Ground-state bootstrap of a Hénon–Heiles potential with quartic confinement

On the whole of ℝ², with ħ = 1, H = ½(p_x² + p_y²) + V and
  V = 0.5(x² + y²) + 2(x²y − y³/3) + 0.25(x⁴ + y⁴).
Bound the ground energy E₀ on both sides.

Bounds, including derived ones, are rounded outwards (lower ones down, upper ones up). Widths and growth factors come from the printed numbers, and keep two significant digits.

Expanded, V = 0.25x⁴ + 0.25y⁴ + 2x²y − (2/3)y³ + 0.5x² + 0.5y². The ground state is invariant under x → −x. The partial derivatives of V are
  V_x = x³ + 4xy + x
  V_y = y³ + 2x² − 2y² + y
Stationarity, ⟨[H, O]⟩ = 0, gives
  O = xp_x: ⟨p_x²⟩ = ⟨x⁴⟩ + 4⟨x²y⟩ + ⟨x²⟩
  O = yp_y: ⟨p_y²⟩ = ⟨y⁴⟩ + 2⟨x²y⟩ − 2⟨y³⟩ + ⟨y²⟩
  O = p_y: ⟨y³⟩ + 2⟨x²⟩ − 2⟨y²⟩ + ⟨y⟩ = 0
So E₀ = ⟨ε⟩, with ε = 0.75x⁴ + 0.75y⁴ + 5x²y − (5/3)y³ + x² + y².

Every state has ⟨O†O⟩ ≥ 0, and the ground state also has ⟨O†[H, O]⟩ ≥ 0, as O cannot lower its energy. For O = ∂_x + W, with a polynomial W, these are ⟨P⟩ ≥ 0 and ⟨N⟩ ≥ 0, where
  P = xV_x + W² − W_x, N = ½V_xx − 2WV_x + 0.5|∇W|², and likewise in the other variables.

From below:
  O = ∂_x + 1.1x + 0.7xy: P₁ = x⁴ + 0.49x²y² + 5.54x²y + 2.21x² − 0.7y − 1.1
  O = ∂_y + 0.6 + 1.4y + 0.6x² − 0.6y²: P₂ = 0.36x⁴ − 0.72x²y² + 1.36y⁴ + 3.68x²y − 3.68y³ + 0.72x² + 2.24y² + 2.88y − 1.04
  ε − 0.5P₁ − 0.5P₂ = 0.07x⁴ + 0.115x²y² + 0.07y⁴ + 0.39x²y + (13/75)y³ − 0.465x² − 0.12y² − 1.09y + 1.07
This equals −0.1 + Σ vᵀGv, where the positive pivots of G's Gaussian elimination show that it is a sum of squares:
  v = (y², x², y, 1), G = [0.07, 0.039, 13/150, −0.22; 0.039, 0.07, 0.147, −0.264; 13/150, 0.147, 0.32, −0.545; −0.22, −0.264, −0.545, 1.17], pivots ≈ 0.070, 0.048, 0.011, 0.039
  v = (xy, x), G = [0.037, 0.048; 0.048, 0.063], pivots ≈ 0.037, 7.3×10⁻⁴
Hence E₀ ≥ −0.1.

From above:
  O = ∂_x + 2.2x: N₃ = −4.4x⁴ − 17.6x²y − 2.9x² + 2y + 2.92
  O = ∂_y + 3.1y: N₄ = −6.2y⁴ − 12.4x²y + 12.4y³ − 4.7y² − 2y + 5.305
  −ε − 0.172N₃ − 0.158N₄ + 0.226V_y = 0.0068x⁴ + 0.2296y⁴ − 0.0136x²y − (499/7500)y³ − 0.0492x² − 0.7094y² + 0.198y − 1.34043
This equals −2.1 + vᵀGv:
  v = (y², x², y, 1), G = [0.2296, 0, −499/15000, −0.37; 0, 0.0068, −0.0068, −0.0246; −499/15000, −0.0068, 0.0306, 0.099; −0.37, −0.0246, 0.099, 0.75957], pivots ≈ 0.23, 0.0068, 0.019, 0.052
Hence E₀ ≤ 2.1.

Give weight 1 to x and y and weight 2 to each momentum. Both conditions, for all O up to a total weight, and stationarity, for products of two such O, form a semidefinite program in the moments. Its least and greatest ⟨H⟩ bound E₀, and its duals are checked exactly. The width between the bounds is relative to the zero-point energy, E₀ − min V ≈ 2.67.

constraints | free moments | lower | upper | width | seconds
⟨V⟩ with position moments only | 8 | −1.6410 | none | — | 0.02
weight 2, without ⟨O†[H, O]⟩ ≥ 0 | 7 | 0.08 | none | — | 0.02
weight 2 (8 operators) | 10 | 0.08 | 1.91 | 0.69 | 0.04
weight 3 (16 operators) | 20 | 0.93 | 1.35 | 0.16 | 0.06
weight 4 (30 operators) | 30 | 1.0308 | 1.18 | 0.056 | 0.2
weight 5 (50 operators) | 48 | 1.033675 | 1.0401 | 0.0024 | 0.7
weight 6 (80 operators) | 65 | 1.03371284 | 1.033740 | 1.0×10⁻⁵ | 2
weight 7 (120 operators) | 93 | 1.03371349 | 1.03371357 | 3.0×10⁻⁸ | 10

Trial states give E₀ ≤ 1.22 (Hartree product) and E₀ ≤ 1.03371351 (44 oscillator states a variable). The bootstrap's upper bound passes the first at weight 4.

With constraints left out at weight 5, each bound's distance from the opposite end of the best interval, [1.03371349, 1.03371351], grows by the factor in brackets:

restriction | lower | upper
no product of two momenta | 1.0324 (×34) | 1.19 (×24)
no O above weight 2 mixes variables | 1.001 (×850) | 1.30 (×42)
⟨O†O⟩ only without momenta | 1.0293 (×110) | 1.111 (×12)
no O of weight 5 acts on x | 1.0319 (×47) | 1.15 (×18)
no O of weight 5 acts on y | 1.0320 (×44) | 1.15 (×18)

The same constraints bound other means. The further columns are uncertified.

mean of | certified at weight 5 | a loose optimum at weight 2, without ⟨O†[H, O]⟩ ≥ 0 | Hartree product state
y | [−0.418, −0.400] | −1.34 | −0.013
x² | [1.259, 1.305] | 4.66 | 0.36
y² | [0.735, 0.755] | 2.28 | 0.38
x²y² | [1.82, 1.93] | 10.48 | 0.14
x⁴ | [4.39, 4.63] | 23.26 | 0.36
p_x² | [0.567, 0.579] | 0.11 | 0.70

The covariance of x² and y² is in [0.83, 1.01], so they are correlated. The variance of y is at least 0.56, so the dipole sum rule makes its polarizability at least 4 × 0.56² ≥ 1.254. The harmonic approximation min V + ½Σω, with min V ≈ −1.641 and ω ≈ 1.84, 4.74, gives 1.649, which is provably too high.